Contact forces on a line: energy bounds for AAB, AAC and AABC with masses 3 : 1 : 4

Particles on a continuous line, at zero total momentum, have H = Σpᵢ²/2mᵢ − Σgᵢⱼ δ(xᵢ − xⱼ), with ħ = 1, masses m_A = 3, m_B = 1 and m_C = 4, and couplings g_AA = 1, g_AB = 4, g_AC = 4 and g_BC = 2. Like particles are bosons. Bound the bottom E of the spectrum of AAB, AAC and AABC, and test its stability.

Bounds given as decimals are rounded outwards (lower ones down, upper ones up), and decimal values of ε down. Percentages come from the printed numbers.

Pairs. If the kinetic energy is shared out as Σaᵢⱼpᵢⱼ², with pᵢⱼ conjugate to xᵢ − xⱼ, each attractive pair contributes at least −g²/4a. With μ the reduced mass, the naive a = 1/[2μ(N − 1)], for N particles, drops the pairs' overall motion, and Hall and Post's a = (mᵢ + mⱼ)/(2μΣm) does not. Their optimized version also mixes spectators' momenta into each pᵢⱼ (particles are numbered alphabetically). Percentages are gaps to the best upper bound, relative to its size.
For AAB, the attractive pairs AA and AB get a = (1/6, 1/3) and E ≥ −3/2 + 2 × (−12) = −51/2 (56%), or a = (2/7, 8/21) and E ≥ −7/8 + 2 × (−21/2) = −175/8 (34%). With p₁₂ = (p₁ − p₂)/2 and p₁₃ = (p₁ − p₃)/2 + (1/28)p₂, the shares can be a = (0.1200, 0.4946), rounded down, and E ≥ −18.26 (12%).
For AAC, the attractive pairs AA and AC get a = (1/6, 7/48) and E ≥ −3/2 + 2 × (−192/7) = −789/14 (72%), or a = (1/5, 49/240) and E ≥ −5/4 + 2 × (−960/49) ≥ −40.44 (24%). With p₁₂ = (p₁ − p₂)/2 and p₁₃ = (p₁ − p₃)/2 − (3/14)p₂, the shares can be a = (0.07613, 0.2520), rounded down, and E ≥ −35.03 (7.1%).
For AABC, the attractive pairs AA, AB, AC and BC get a = (1/9, 2/9, 7/72, 5/24) and E ≥ −9/4 + 2 × (−18) + 2 × (−288/7) − 24/5 ≥ −125.34 (105%), or a = (2/11, 8/33, 49/264, 25/88) and E ≥ −11/8 + 2 × (−33/2) + 2 × (−1056/49) − 88/25 ≥ −81.00 (33%). With p₁₂ = (p₁ − p₂)/2, p₁₃ = (p₁ − p₃)/2 + (3/16)p₂ + (1/4)p₄, p₁₄ = (p₁ − p₄)/2 − (2/11)p₂ − (1/22)p₃ and p₃₄ = (p₃ − p₄)/2 − (13/46)(p₁ + p₂), the shares can be a = (0.061551, 0.32458, 0.22413, 0.16722), rounded down, and E ≥ −70.39 (15%).

Orderings. Cut space into the orderings of the particles, and split each contact's g into shares y and y′ for the two orderings that meet there. In one ordering, give the particles numbers u that step up by y from left to right. Completing the squares |∂ᵢΨ + 2mᵢuᵢΨ|², with Σmu shifted to 0, absorbs those shares and leaves the energy ε = −2[Σmu² − (Σmu)²/Σm], so E ≥ min ε. One choice is y = g/2. Another is Barta's, 2mᵢuᵢ = −∂ᵢ ln ψ for ψ = exp(−Σκᵢⱼ|xᵢ − xⱼ|) with κ = μg, and then ε is ψ's local energy. Mirror images are counted together.
For AAB, κ = 3/2 (AA) and 3 (AB).
ordering | ε for y = g/2 | 2mu from ψ | its ε
AAB | −66/7 | −9/2, −3/2, 6 | −87/4
ABA | −48 | −9/2, 0, 9/2 | −27/4
Halving is limited by ABA, where u = (0, 2, 4) and E ≥ −2[52 − 14²/7] = −48 (194%). Barta's choice is limited by AAB, and gives E ≥ −87/4 (33%).
For AAC, κ = 3/2 (AA) and 48/7 (AC).
ordering | ε for y = g/2 | 2mu from ψ | its ε
AAC | −501/20 | −117/14, −75/14, 96/7 | −39.94
ACA | −48 | −117/14, 0, 117/14 | −23.29
Halving is limited by ACA, where u = (0, 2, 4) and E ≥ −2[64 − 20²/10] = −48 (47%). Barta's choice is limited by AAC, and gives E ≥ −39.94 (22%).
For AABC, κ = 3/2 (AA), 3 (AB), 48/7 (AC) and 8/5 (BC).
ordering | ε for y = g/2 | 2mu from ψ | its ε
AABC | −584/11 | −159/14, −117/14, 22/5, 536/35 | −72.14
AACB | −386/11 | −159/14, −117/14, 424/35, 38/5 | −80.37
ABAC | −1424/11 | −159/14, −8/5, −33/14, 536/35 | −53.02
ABCA | −848/11 | −159/14, −8/5, 8/5, 159/14 | −44.60
ACAB | −848/11 | −159/14, −8/5, 75/14, 38/5 | −55.49
BAAC | −474/11 | −38/5, −75/14, −33/14, 536/35 | −63.91
Halving is limited by ABAC, where u = (0, 2, 4, 6) and E ≥ −2[196 − 38²/11] = −1424/11 (112%). Barta's choice is limited by AACB, and gives E ≥ −80.37 (32%).

Best shares. Maximizing min ε, with y + y′ ≥ g at each contact, is a convex problem, whose solution is rounded here. The last column compares its multipliers with the orderings' probabilities in the best one-term trial state, each rounded so that they add up to 1. For AAB:
ordering | y | ε | probability
AAB | 0.5, 2.81 | −16.81 | 0.730 / 0.658
ABA | 1.19, 1.19 | −17.00 | 0.270 / 0.342
So E ≥ −17.00, and with six decimals in y, E ≥ −16.86 (3.2%, 0.05 s).
For AAC:
ordering | y | ε | probability
AAC | 0.5, 2.34 | −32.95 | 0.615 / 0.578
ACA | 1.66, 1.66 | −33.07 | 0.385 / 0.422
So E ≥ −33.07, and with six decimals in y, E ≥ −33.00 (0.89%, 0.01 s).
For AABC:
ordering | y | ε | probability
AABC | 0.5, 3.07, 0.02 | −61.46 | 0.095 / 0.090
AACB | 0.5, 2.51, 1.98 | −61.36 | 0.209 / 0.185
ABAC | 1.17, 0.93, 2.04 | −61.33 | 0.114 / 0.122
ABCA | 1.5, 1, 1.96 | −61.31 | 0.134 / 0.152
ACAB | 1.74, 1.49, 2.5 | −61.42 | 0.247 / 0.251
BAAC | 2.83, 0.5, 2.26 | −61.32 | 0.201 / 0.200
So E ≥ −61.46, and with six decimals in y, E ≥ −61.37 (0.54%, 0.03 s).

Upper bounds. The state exp(−Σ c × gap between neighbours) is continuous if each rate c depends only on the two groups that the gap separates, and an ordering then has weight Π1/c, as does its mirror image.
For AAB, ψ has c = 9/2 (A|AB) and 6 (B|AA), and the weighted mean of its ε gives E ≤ −63/4. Rates (5.3, 5.5) give −16.21, and a sum of six such terms gives −16.34 (0.3 s).
For AAC, ψ has c = 117/14 (A|AC) and 96/7 (C|AA), and the weighted mean of its unrounded ε gives E ≤ −32.42. Rates (8.9, 13) give −32.64, and a sum of six such terms gives −32.71 (0.2 s).
For AABC, ψ has c = 159/14 (A|ABC), 38/5 (B|AAC), 536/35 (C|AAB), 138/7 (AA|BC) and 907/70 (AB|AC), and the weighted mean of its unrounded ε gives E ≤ −60.49. Rates (12, 7.3, 15, 19, 14) give −60.84, and a sum of six such terms gives −61.04 (2.2 s).

Result. The same method bounds the fragments, whose energies are the break-up thresholds. For AAB, −16.86 ≤ E ≤ −16.34. The thresholds obey E(AB) ≥ −6 and E(AA) ≥ −3/4, so AAB is stable by at least 10. For AAC, −33.00 ≤ E ≤ −32.71. The thresholds obey E(AC) ≥ −96/7 and E(AA) ≥ −3/4, so AAC is stable by at least 18. For AABC, −61.37 ≤ E ≤ −61.04. The thresholds obey E(AAC) ≥ −33.00, E(ABC) ≥ −26.00, E(AC) + E(AB) ≥ −19.72 and E(AAB) ≥ −16.86, and the rest are no lower than the last, so AABC is stable by at least 28.